Exactly solvable pieces for the SU(3) Heisenberg model on the stacked dice lattice, J = (1, 1, 1)

SU(3) spins, each with three colours, sit on the infinite stacked dice lattice (identical layers directly above each other). Its 3D cell has three sites (A, B1, B2), and B1(1,0,0) is B1 shifted by (1,0,0) cells. Each cell's nine bonds form three symmetry classes:
class 1, J₁ = 1: A–B1, A–B1(1,0,0), A–B1(0,1,0), A–B2, A–B2(−1,0,0), A–B2(0,−1,0) (in a layer, making sheets)
class 2, J₂ = 1: B1–B1(0,0,1), B2–B2(0,0,1) (between layers, making chains)
class 3, J₃ = 1: A–A(0,0,1) (between layers, making chains)
H = Σ J Pᵢⱼ counts each bond once, and Pᵢⱼ swaps two sites' colours. Bound the ground-state energy per site, e.

Decimal bounds are rounded outwards (lower ones down, upper ones up). Gaps and percentages come from the printed numbers.

Let pₖ be the mean of ⟨P⟩ over class k. The classes have 2, 2/3 and 1/3 bonds per site, so e = 2p₁ + (2/3)p₂ + (1/3)p₃. An operator inequality on a small piece, averaged over its symmetry copies, constrains p₁, p₂ and p₃ in any state. Minimizing e under such constraints gives a lower bound. A piece's sites are numbered as listed. The sum C of all swaps within a set equals Σ (column − row) over the boxes of its Young diagram, which has at most three rows, and subsets' diagrams combine by the Littlewood–Richardson rule. Diagrams are given by row lengths, in the order of the C terms.

Single bonds allow −1 ≤ p₁, p₂, p₃ ≤ 1, so e ≥ −3, with the optimum p = (−1, −1, −1).

Stars.
(a) On the five-arm star {B1, A, A(−1,0,0), A(0,−1,0), B1(0,0,1), B1(0,0,−1)}, P₁₂+P₁₃+P₁₄+P₁₅+P₁₆ = C(1…6) − C(2…6) has minimum −2, at [3,2,1] [3,2] (C = 0, 2) and [4,1,1] [4,1] (C = 3, 5), and next −1, for example at [2³] [2,2,1] (C = −3, −2). Its bonds 1–2, 1–3, 1–4 (class 1) and 1–5, 1–6 (class 2) give 3p₁ + 2p₂ ≥ −2, which the last optimum's −5 violates.
(b) On the eight-arm star {A, B1, B2, A(0,0,1), A(0,0,−1), B1(1,0,0), B1(0,1,0), B2(−1,0,0), B2(0,−1,0)}, P₁₂+P₁₃+P₁₄+P₁₅+P₁₆+P₁₇+P₁₈+P₁₉ = C(1…9) − C(2…9) has minimum −2, at [4,4,1] [4,4] (C = 6, 8), [5,3,1] [5,3] (C = 8, 10), [6,2,1] [6,2] (C = 12, 14) and others, and next −1. Its bonds 1–2, 1–3, 1–6, 1–7, 1–8, 1–9 (class 1) and 1–4, 1–5 (class 3) give 6p₁ + 2p₃ ≥ −2, which the last optimum's −8 violates.
By (a) and (b), e = (1/3)(3p₁ + 2p₂) + (1/6)(6p₁ + 2p₃) ≥ −2/3 − 1/3 = −1, now at p = (−1/3, −1/2, 0).

Complete multipartite pieces.
(c) On the square {A, A(1,0,0), B2, B1(1,0,0)} (opposite corners first), P₁₃+P₁₄+P₂₃+P₂₄ = C(1…4) − C(3,4) − C(1,2) has minimum −2, at [2,1,1] [2] [1,1] (C = −2, 1, −1) and [2,2] [2] [2] (C = 0, 1, 1), up to swapping like groups of sites, and next 0, for example at [2,1,1] [1,1] [1,1] (C = −2, −1, −1). Its four bonds of class 1 give 4p₁ ≥ −2, which the last optimum's −4/3 satisfies.
They gain nothing, as p = (−1/3, −1/2, 0) still satisfies both inequalities kept for these pieces. The other is 2p₁ + p₂ + p₃ ≥ −2, from equal weights on the square {A, B1(0,0,1), B1, A(0,0,1)} (opposite corners first).

Trial states give upper bounds.
A group of n sites, antisymmetrized in n colours, has P = −1 inside. Between groups of n and m sites with s colours in common, ⟨P⟩ = s/(nm).
Colour {A, B2(0,−1,0)} with 1,2, {B1, A(0,−1,0)} with 1,3, {B2} with 3 and {B1(0,0,1)} with 2, and repeat by (1,0,0), (0,1,1) and (0,1,−1). Then p₁ = (2 × (−1) + 4 × 0 + 4 × 1/4 + 2 × 1/2)/12 = 0, p₂ = 0 and p₃ = 1/4, so e ≤ 1/12 < 0.0834.
Colour {A, B2, B1(0,1,0)} with 1,2,3, and repeat in every cell. Then p₁ = (2 × (−1) + 4 × 1/3)/6 = −1/9, p₂ = 1/3 and p₃ = 1/3, so e ≤ 1/9 < 0.1112.
Random colours have e = 1, and the first state gains 11/12 on that.

Each row keeps the pieces above it, except in the last column. Gaps run from the exact fractions above to the 1/12 of the first state, relative to that gain.
pieces added | inequalities kept for these pieces (the strongest for each left side) | e ≥ | gap | e ≥ from these and single bonds
single bonds | 6 | −3.0000 | 336% | −3.0000
stars | 12 | −1.0000 | 118% | −1.0000
complete multipartite pieces | 2 | −1.0000 | 118% | −1.6667
The last column also rests on:
  for complete multipartite pieces, e = (1/3)p₂ + (1/3)(4p₁) + (1/3)(2p₁ + p₂ + p₃) ≥ −1/3 − 2/3 − 2/3 = −5/3
Of the inequalities kept in all rows together, ten aren't printed above, as no bound in the table needs them.

So −1.0000 ≤ e ≤ 0.0834. The first state leaves slack 2 in (a) and 5/2 in (b). Multiplied by 1/3 and 1/6, that is 62% and 38% of the gap of 13/12. With e ≤ 1/12, single bonds and the lettered inequalities force −0.500 ≤ p₁ ≤ 0.542.

With unweighted pieces alone, the bound depends on the number of colours as follows:
colours | inequalities that decide | e ≥
2 | 3p₁ + 2p₂ ≥ −1 (five-arm star); 6p₁ + 2p₃ ≥ −1 (eight-arm star) | −1/2
3 | 3p₁ + 2p₂ ≥ −2 (five-arm star); 6p₁ + 2p₃ ≥ −2 (eight-arm star) | −1
4 | 3p₁ + 2p₂ ≥ −3 (five-arm star); 6p₁ + 2p₃ ≥ −3 (eight-arm star) | −3/2
5 | 3p₁ + 2p₂ ≥ −4 (five-arm star); 6p₁ + 2p₃ ≥ −4 (eight-arm star) | −2
6 | p₂ ≥ −1 (bond); 6p₁ ≥ −5 (six-arm star); 6p₁ + 2p₃ ≥ −5 (eight-arm star) | −7/3
8 | p₁ ≥ −1 (bond); p₂ ≥ −1 (bond); 6p₁ + 2p₃ ≥ −7 (eight-arm star) | −17/6